An acceptor in a spherical valence band in an exchange field

The Luttinger parameters are γ₁ = 1 and γ₂ = γ₃ = 0.1. With spin-3/2 matrices J, in effective atomic units, H = 0.625p² − 0.1(p·J)² − 0.05J_z − 1/r. Enclose E, the lowest level with F_z = L_z + J_z = 3/2 and odd parity, in the 3D continuum.

Bounds are rounded outwards (lower ones down, upper ones up). Gaps and percentages come from the printed numbers.

The bands' inverse masses are 0.8 and 1.2. At p = 0 the states J_z = 3/2, 1/2, −1/2, −3/2 have energies −0.075, −0.025, 0.025 and 0.075, so the lowest edge is E₀ = −0.075. The kinetic energy is ½p·Gp for a 12×12 matrix G, whose symmetric choice has eigenvalues 0.6 (×4), 1.1 (×6) and 1.5 (×2). The momenta commute, so 0.2iε_abc J_c can be added to G_ab for free, which makes them 0.8 (×10) and 2 (×2).

The kinetic energy is at least 0.4p², and the sector's lowest Coulomb level has n = 2, so E ≥ −1/(2·0.8·2²) − 0.075 ≥ −0.2313. From above, the trial function r e^(−λr) with nℓ, m, spin = 2p, 0, 3/2 has ⟨H⟩ = 0.46λ² − 0.5λ − 0.075, and λ = 0.54 gives E ≤ −0.2108.

To prove E ≥ ε, show that H − ε has no negative eigenvalue. For a share t of the kinetic energy, write H − ε = [t(p² + λ²)/2 − 1/r] + W. The bracket is diagonal in the Sturmians, which are Coulomb functions with the common exponent λ and ⟨1/r⟩ = 1. Its entries are tλn − 1, with n = radial nodes + ℓ + 1, so only the first few are negative. W is a sum of squares ‖Xψ‖². Projecting each Xψ on a few Sturmians can only lower it, and leaves a finite matrix (Bazley–Fox).

Now every square is projected on n ≤ N + 1 and ℓ ≤ max ℓ + 1. The upper bound is Rayleigh–Ritz's on n ≤ N, with its own λ, and both are checked in interval arithmetic.
N | max ℓ | functions | λ | t | lower | upper | gap/binding | seconds, given λ
2 | 1 | 2 | 0.6 | 0.798 | −0.2194 | −0.2145 | 0.034 | 0.1
3 | 2 | 4 | 0.6 | 0.79 | −0.21828 | −0.2153 | 0.021 | 0.1
4 | 3 | 10 | 0.6 | 0.79 | −0.21800 | −0.21758 | 0.0029 | 0.1
6 | 5 | 26 | 0.6 | 0.79 | −0.217875 | −0.2178344 | 2.8e-4 | 0.2
8 | 6 | 46 | 0.6 | 0.79 | −0.217852 | −0.2178395 | 8.8e-5 | 0.2
11 | 7 | 92 | 0.6 | 0.79 | −0.2178441 | −0.21784112 | 2.1e-5 | 0.2
15 | 8 | 148 | 0.6 | 0.79 | −0.21784199 | −0.217841243 | 5.2e-6 | 0.3
21 | 9 | 280 | 0.6 | 0.79 | −0.21784142 | −0.217841253 | 1.2e-6 | 0.5
29 | 11 | 496 | 0.6 | 0.79 | −0.217841291 | −0.217841254 | 2.6e-7 | 2
The binding energy obeys 0.142841254 ≤ E₀ − E ≤ 0.142841291, and relative gaps use its lower end. The earlier lower bound falls short of the best upper one by 9.4% (heaviest mass).

At N = 11 and ε = −0.2178441, W = ½p·(G − 0.79)p + diag(0.0006441, 0.0506441, 0.1006441, 0.1506441).

Keeping only the lowest angular momenta, at N = 11 and the same λ, with t searched afresh:
max ℓ | its weight in ψ at N = 29 (uncertified) | lower | upper
1 | 0.9912 | −0.21844 | −0.2153
3 | 0.0087 | −0.2178442 | −0.21784063
5 | 1.4e-6 | −0.2178441 | −0.21784112

The best Ritz function's moments (uncertified), with the first trial's in brackets, are ⟨1/r⟩ ≈ 0.292 (0.270), ⟨r⟩ ≈ 4.31 (4.63), ⟨p²⟩ ≈ 0.345 (0.292), ⟨J_z⟩ ≈ 1.44 (1.50) and ⟨J_z²⟩ ≈ 2.14 (2.25).

Other levels, bounded the same way:
sector | level | lower | upper | level − E ≥ | ≤
F_z = 3/2, even | 1 | −0.59281 | −0.59278 | −0.37497 | −0.37493
F_z = 1/2, even | 1 | −0.54350 | −0.54346 | −0.32566 | −0.32561
F_z = 1/2, odd | 1 | −0.20468 | −0.20467 | 0.01316 | 0.01318

Varying the coefficient of −J_z:
coefficient of −J_z | E₀ | binding at least | at most
0 | 0 | 0.15119 | 0.15121
0.025 | −0.0375 | 0.14505 | 0.14507
0.05 | −0.075 | 0.14284 | 0.14285
0.1 | −0.15 | 0.14103 | 0.14104
0.2 | −0.3 | 0.13967 | 0.13968